BC¹⁰⁺ at a bond length of 1.5, 3dσ state: a lower bound for an excited state, by cutting at its nodes

An electron moves around two fixed nuclei on the z axis: A, of charge 6, at z = −0.75, and B, of charge 5, at z = 0.75. Its distances are a from A and b from B. In atomic units, without the constant Coulomb energy between A and B,
  H = −∇²/2 + V, with V = −6/a − 5/b.
Use the prolate spheroidal coordinates λ = 2(a + b)/3 and μ = 2(a − b)/3, and let p = λ² − μ², so that λ ≥ 1, −1 ≤ μ ≤ 1 and V = 4μ/(3p) − 44λ/(3p). The eigenfunctions with angular momentum 0 about the axis can be taken to be a function of λ times a function of μ. E is the energy of the one with no nodes in λ and two nodes in μ, named here by its united-atom limit. Numerically, E ≈ −8.99420 (computed). The task is to prove E ≥ −9 without a basis set.

On functions of λ and μ, 1.125p(H + 9) acts as the sum of
  L = −(λ² − 1)∂²/∂λ² − 2λ∂/∂λ + 10.125λ² − 16.5λ and
  M = −(1 − μ²)∂²/∂μ² + 2μ∂/∂μ + 1.5μ − 10.125μ².
Let F be L's eigenvalue with no nodes, and G be M's with two nodes. If −9 is replaced by a higher energy, F + G falls, because p > 0, and it vanishes at E. So the claim is that F + G ≥ 0. Numerically F ≈ −1.82044 and G ≈ 1.82814, so the two lower bounds can afford to lose 0.00770 between them.

To bound an eigenvalue with n nodes, cut the range at any n points. Vanishing there is n conditions, so by the min–max principle the eigenvalue is at least the lowest of the pieces' own lowest eigenvalues, for functions that vanish at the cuts. Nothing is lost if the cuts are at the true nodes. By Barta's inequality, a piece's lowest eigenvalue is at least the infimum of w = Lφ/φ, or Mφ/φ, for any smooth φ that is positive inside it. Take φ to be exp(−S) times a factor that vanishes at the cuts, with separate coefficients in S on each piece. Each round works on one variable, and first tries moving its cuts, if any are free to move. If there are none, or that wins back too little of the loss, it adds a term instead. The terms to try are drawn at random from a short list, with some constants sized from the computed mean of λ. They are judged by the total over the pieces, since moving the cuts can share out a gain. Optimized values are only computed. The losses come from the printed numbers, as does the final percentage, which is rounded up.

λ needs no cut.
On λ ≥ 1, with φ = exp(−αλ),
  w = −α²(λ² − 1) + (2α − 16.5)λ + 10.125λ².
The best choice is α ≈ 2.31, for which inf w ≈ −2.032.

First cut μ at the nodes of the united atom's spherical harmonic, μ = −0.58 and 0.58. With only μ in S, some piece has no bound (computed), so include μ² too.
On −1 ≤ μ ≤ −0.58, with φ = (−0.58 − μ) exp(−αμ − βμ²),
  w = 2β(1 − μ²) + (1.5 − 2α)μ − (4β + 10.125)μ² − 2α(1 − μ²)/(−0.58 − μ) − 2μ/(−0.58 − μ) − 4βμ(1 − μ²)/(−0.58 − μ) − (1 − μ²)(α + 2βμ)².
The best choice is α ≈ −0.104 and β ≈ −0.843, for which inf w ≈ −3.8.
On −0.58 ≤ μ ≤ 0.58, with φ = (0.58 + μ)(0.58 − μ) exp(−αμ − βμ²),
  w = 2β(1 − μ²) + (1.5 − 2α)μ − (4β + 10.125)μ² − (6μ² − 2)/((0.58 + μ)(0.58 − μ)) − 4αμ(1 − μ²)/((0.58 + μ)(0.58 − μ)) − 8βμ²(1 − μ²)/((0.58 + μ)(0.58 − μ)) − (1 − μ²)(α + 2βμ)².
The best choice is α ≈ 0.102 and β ≈ −0.283, for which inf w ≈ 5.3.
On 0.58 ≤ μ ≤ 1, with φ = (μ − 0.58) exp(−αμ − βμ²),
  w = 2β(1 − μ²) + (1.5 − 2α)μ − (4β + 10.125)μ² + 2α(1 − μ²)/(μ − 0.58) + 2μ/(μ − 0.58) + 4βμ(1 − μ²)/(μ − 0.58) − (1 − μ²)(α + 2βμ)².
The best choice is α ≈ −0.085 and β ≈ −0.680, for which inf w ≈ −1.0.

Round 1. The bounds lose 0.21 on F and 5.6 on G, so work on G. The lowest piece is −1 ≤ μ ≤ −0.58. A piece's level rises as it shrinks, so adjust the cuts numerically, towards equal bounds. Rounded, the new cuts are at μ = −0.7808 and 0.7134, and inf w on the pieces is 1.749, 1.748 and 1.749.

Round 2. The bounds lose 0.21 on F and 0.080 on G, so work on F. The best S is about 2.3λ, for which w is −1.84, −2.03, −1.26, 7.30 and 51.56 at λ = 1.03, 1.23, 1.63, 2.62 and 4.56. Try another term in S:
  term | inf w
  ln(1 + λ) | −1.8419
  ln(2 + λ) | −1.8970
  1/(1 + λ) | −1.8320
Keep 1/(1 + λ), so that S = αλ + β/(1 + λ).

Round 3. The bounds lose 0.012 on F and 0.080 on G, so work on G. An attempt to move the cuts gains little. The piece whose bound is furthest below its own computed level is −0.7808 ≤ μ ≤ 0.7134, where the best S is about 0.3078μ − 0.79μ², for which w is 3.565, 1.771, 1.841, 1.805 and 1.844 at μ = −0.7, −0.4, 0, 0.3 and 0.6. Try another term in S:
  term | inf w on each piece
  μ³ | 1.752, 1.800, 1.754
  μ⁶ | 1.752, 1.755, 1.754
  1/(2 + μ) | 1.752, 1.826, 1.754
Keep 1/(2 + μ), which has the highest total, so that S = αμ + βμ² + γ/(2 + μ).

Round 4. The bounds lose 0.012 on F and 0.076 on G, so work on G. The lowest piece is −1 ≤ μ ≤ −0.7808. A piece's level rises as it shrinks, so adjust the cuts numerically, towards equal bounds. Rounded, the new cuts are at μ = −0.7818 and 0.715, and inf w on the pieces is 1.8077, 1.8058 and 1.8046.

Round 5. The bounds lose 0.012 on F and 0.024 on G, so work on G. An attempt to move the cuts gains little. The piece whose bound is furthest below its own computed level is −0.7818 ≤ μ ≤ 0.715, where the best S is about 0.499μ − 0.8974μ² + 0.83/(2 + μ), for which w is 1.953, 1.809, 1.836, 1.806 and 2.332 at μ = −0.7, −0.4, 0, 0.3 and 0.6. Try another term in S:
  term | inf w on each piece
  μ⁶ | 1.8078, 1.8081, 1.8049
  μ⁴ | 1.8078, 1.8127, 1.8049
  μ³ | 1.8078, 1.8059, 1.8049
Keep μ⁴, which has the highest total, so that S = αμ + βμ² + γ/(2 + μ) + δμ⁴.

Round 6. The bounds lose 0.012 on F and 0.023 on G, so work on G. The lowest piece is 0.715 ≤ μ ≤ 1. A piece's level rises as it shrinks, so adjust the cuts numerically, towards equal bounds. Rounded, the new cuts are at μ = −0.7819 and 0.7152, and inf w on the pieces is 1.8135, 1.8104 and 1.8113.

Round 7. The bounds lose 0.012 on F and 0.018 on G, so work on G. An attempt to move the cuts gains little. The piece whose bound is furthest below its own computed level is −0.7819 ≤ μ ≤ 0.7152, where the best S is about 0.4425μ − 0.8656μ² + 0.58/(2 + μ) + 0.032μ⁴, for which w is 1.991, 1.826, 1.831, 1.816 and 1.946 at μ = −0.7, −0.4, 0, 0.3 and 0.6. Try another term in S:
  term | inf w on each piece
  ln(2 − μ) | 1.8135, 1.8302, 1.8113
  ln(2 + μ) | 1.8135, 1.8322, 1.8113
  1/(2 − μ) | 1.8135, 1.8261, 1.8113
  ln(1 + μ²) | 1.8135, 1.8269, 1.8113
Keep ln(2 + μ), which has the highest total, so that S = αμ + βμ² + γ/(2 + μ) + δμ⁴ + η ln(2 + μ).

Round 8. The bounds lose 0.012 on F and 0.017 on G, so work on G. The lowest piece is 0.7152 ≤ μ ≤ 1. A piece's level rises as it shrinks, so adjust the cuts numerically, towards equal bounds. Rounded, the new cuts are at μ = −0.78214 and 0.71569, and inf w on the pieces is 1.82703, 1.82685 and 1.82701.

Round 9. The bounds lose 0.012 on F and 0.0013 on G, so work on F. The best S is about 2.814λ + 2.17/(1 + λ), for which w is −1.828, −1.827, −1.806, −0.447 and 11.803 at λ = 1.03, 1.23, 1.63, 2.62 and 4.56. Try another term in S:
  term | inf w
  λ² | not tried, as it would send w to −∞ for large λ
  1/(2 + λ) | −1.82093
  ln(λ) | −1.82334
  1/λ | −1.82277
Keep 1/(2 + λ), so that S = αλ + β/(1 + λ) + γ/(2 + λ).

The bounds are now about −1.82093 and 1.82685, whose sum is safely positive. So it is enough to prove F ≥ −1.824 and G ≥ 1.824. On each piece, try subsets of the terms, and keep the fewest that leave room for rounding. Round their coefficients one at a time, optimizing the rest again. With these rounded coefficients, each piece's inequality is one for a polynomial on an interval, and is proved by Bernstein subdivision:
  λ ≥ 1: φ = exp(−S) with S = 3.008λ + 0.25/(1 + λ) + 6/(2 + λ) gives w ≥ −1.824
  −1 ≤ μ ≤ −0.78214: φ = (−0.78214 − μ) exp(−S) with S = 1.517μ − 0.33μ² + 0.01μ⁴ gives w ≥ 1.824
  −0.78214 ≤ μ ≤ 0.71569: φ = (0.78214 + μ)(0.71569 − μ) exp(−S) with S = 2.1505μ − 1.096μ² − 2.58/(2 + μ) + 0.075μ⁴ − 5 ln(2 + μ) gives w ≥ 1.824
  0.71569 ≤ μ ≤ 1: φ = (μ − 0.71569) exp(−S) with S = −4.075μ + 7.1 ln(2 + μ) gives w ≥ 1.824
Hence F + G ≥ 0, and E ≥ −9, which is within 0.065% of the computed E.